Band minimum with Rashba spin–orbit coupling and a Zeeman term, in a rectangular lattice with plane group pg

A spin-½ particle in the infinite plane has H = p² + 0.3 p₁σy − 0.3 p₂σx + 0.05 σz + V, where p₁ and p₂ are the components of −i∇ along ∇x and across it (on the side of ∇y), and

V = −0.8 C₁ + 0.5 C₂ + 0.5 C₃
C₁ = cos x
C₂ = sin x sin y
C₃ = sin 2x cos y

The coordinates are the phases bᵢ·r of the cell's reciprocal basis, so ∇² = ∂x² + 1.5∂y², with energies in units of ħ²b₁²/2m. Reciprocal vectors G = (h, j) have integer entries, and |G|² = h² + 1.5j². Bound its least energy E₁ over all Bloch vectors. Γ is the point k = 0.

Bounds are rounded outwards (lower ones down, upper ones up), and squared distances are rounded up. Percentages come from the printed numbers.

Term by term V ≥ −(0.8×1 + 0.5×1 + 0.5×1) = −1.8, and subdividing the cell proves V ≥ v = −1.21. First bound E₀, the least energy of p² + V, whose eigenfunction is positive and so fully symmetric.

function | t = p² | mean square
f₁ = 1 | 0 | 1
f₂ = cos x | 1 | 1/2
f₃ = sin x sin y | 2.5 | 1/4
f₄ = sin x cos y | 2.5 | 1/4
f₅ = cos 2x | 4 | 1/2
f₆ = sin 2x sin y | 5.5 | 1/4
f₇ = sin 2x cos y | 5.5 | 1/4
f₈ = sin 3x cos y | 10.5 | 1/4

C₁f₁ = f₂
C₂f₁ = f₃
C₃f₁ = f₇
Vf₁ = −0.8 f₂ + 0.5 f₃ + 0.5 f₇
C₁f₂ = (1/2) f₁ + (1/2) f₅
C₂f₂ = (1/2) f₆
C₃f₂ = (1/2) f₄ + (1/2) f₈
Vf₂ = −0.4 f₁ + 0.25 f₄ − 0.4 f₅ + 0.25 f₆ + 0.25 f₈

Orthogonal to f₁ and f₂, p² + V ≥ t + v ≥ 2.5 − 1.21 = 1.29. So E = −0.313 is a lower bound if the Schur complement of p² + V − E on f₁ and f₂ is nonnegative. Each other function lowers that by at most the product of its couplings over t + v − E, which leaves [[a, b], [b, c]], with
a = 0.313 − 0.0625/1.603 − 0.0625/4.603 ≥ 0.2604
c = 0.6565 − 0.015625/1.603 − 0.08/3.103 − 0.015625/4.603 − 0.015625/9.603 ≥ 0.6159
b = −0.4
As a > 0 and ac ≥ b², E₀ ≥ −0.313. From above, f₁ + u f₂ has energy (−0.8 u + 0.5 u²)/(1 + 0.5 u²), and u = 0.64 gives E₀ ≤ −0.254. More functions give −0.29344 ≤ E₀ ≤ −0.29343.

Without V the least energy is min [p² − √(0.09 p² + 0.0025)] = −0.05, so E₁ ≥ −1.2600. Multiplying the minimizing spinor plane wave by that eigenfunction gives E₁ ≤ E₀ − 0.05 ≤ −0.3434. Completing squares, H = (p₁ + 0.15σy)² + (p₂ − 0.15σx)² − 0.045 + 0.05σz + V. A gauge field, even a matrix one, can't bring the kinetic energy below that of the spinor's modulus, so this diamagnetic inequality gives E₁ ≥ E₀ − 0.045 − 0.05 ≥ −0.3885. Or give a share s of p² to the spin terms and the rest to V, and add the two parts' least energies. These rows include the best of s = 0.1, 0.2, …, 0.9:

s | spin part ≥ | lattice part ≥ | E₁ ≥
0.1 | −0.2278 | −0.3157 | −0.5435
0.3 | −0.0834 | −0.3702 | −0.4536
0.5 | −0.0589 | −0.4438 | −0.5027

V's symmetries, with the spin turned to match and time reversed for each reflection, leave 1/2 of the zone, a quadrilateral with corners X = (1/2, 0), X′ = (−1/2, 0), S = (1/2, 1/2) and S′ = (−1/2, 1/2). Keep 142 spinor waves, and use H ≥ p² − 0.3 |p| − 1.26 on the rest, with |p| ≥ |G| − max |k|, in a Schur complement at energy 0.7, to get a lower matrix. Cut the domain into cells, and let μ be the lower matrix's least eigenvalue at k, which is at most the lowest band there. For any point c, μ − |k − c|² is concave in k, so its least value at the corners bounds the whole cell. With rounded entries, eight triangles give E₁ ≥ −0.4101:

corners | μ there | c | squared distance to c | least difference
(0, 0), X′, (−1/4, 1/8) | −0.3569, −0.3279, −0.3385 | (−0.22, 0) | 0.0484, 0.0784, 0.0244 | −0.4063
(0, 0), (−1/4, 1/8), (0, 1/4) | −0.3569, −0.3385, −0.3171 | (−0.08, 0.07) | 0.0138, 0.0335, 0.0550 | −0.3721
(0, 1/4), X′, (−1/2, 1/4) | −0.3171, −0.3279, −0.2862 | (−0.26, 0.12) | 0.0930, 0.0792, 0.0830 | −0.4101
(0, 1/4), (−1/2, 1/4), S′ | −0.3171, −0.2862, −0.0928 | (−0.22, 0.25) | 0.0484, 0.0784, 0.1722 | −0.3655
(0, 1/4), S, S′ | −0.3171, −0.0928, −0.0928 | (0, 0.41) | 0.0384, 0.2622, 0.2622 | −0.3555
(1/4, 1/8), (0, 0), (0, 1/4) | −0.3385, −0.3569, −0.3171 | (0.08, 0.07) | 0.0335, 0.0138, 0.0550 | −0.3721
X, (0, 0), (1/4, 1/8) | −0.3279, −0.3569, −0.3385 | (0.22, 0) | 0.0784, 0.0484, 0.0244 | −0.4063
X, S, (0, 1/4) | −0.3279, −0.0928, −0.3171 | (0.26, 0.12) | 0.0792, 0.2742, 0.0930 | −0.4101

Ritz's value at Γ gives E₁ ≤ −0.356850. The slack is the distance to the best upper bound, as a share of E₀ − E₁ ≈ 0.0634. Now bisect the worst cell repeatedly, each half keeping its parent's bound if that is better. Here the corner values and distances aren't rounded.

method | E₁ ≥ | slack | time
diamagnetic | −0.3885 | 50% | –
sharing, s = 0.3 | −0.4536 | 153% | –
two triangles | −0.5910 | 369% | 21 ms
eight triangles | −0.4086 | 82% | 0.1 s
30 triangles | −0.3610 | 6.5% | 0.6 s
120 triangles | −0.356854 | 0.0063% | 2.4 s

So −0.356854 ≤ E₁ ≤ −0.356850. The spin terms gain between 1.26 and 1.27 times what they do without V. At other couplings:

spin–orbit terms times | E₀ − E₁ | without V | a near-best k
0.5 | [0.0532, 0.0533] | 0.0500 | (0, 0)
1 | [0.0634, 0.0635] | 0.0500 | (0, 0)
1.5 | [0.0914, 0.0916] | 0.0630 | (0.02, 0.15)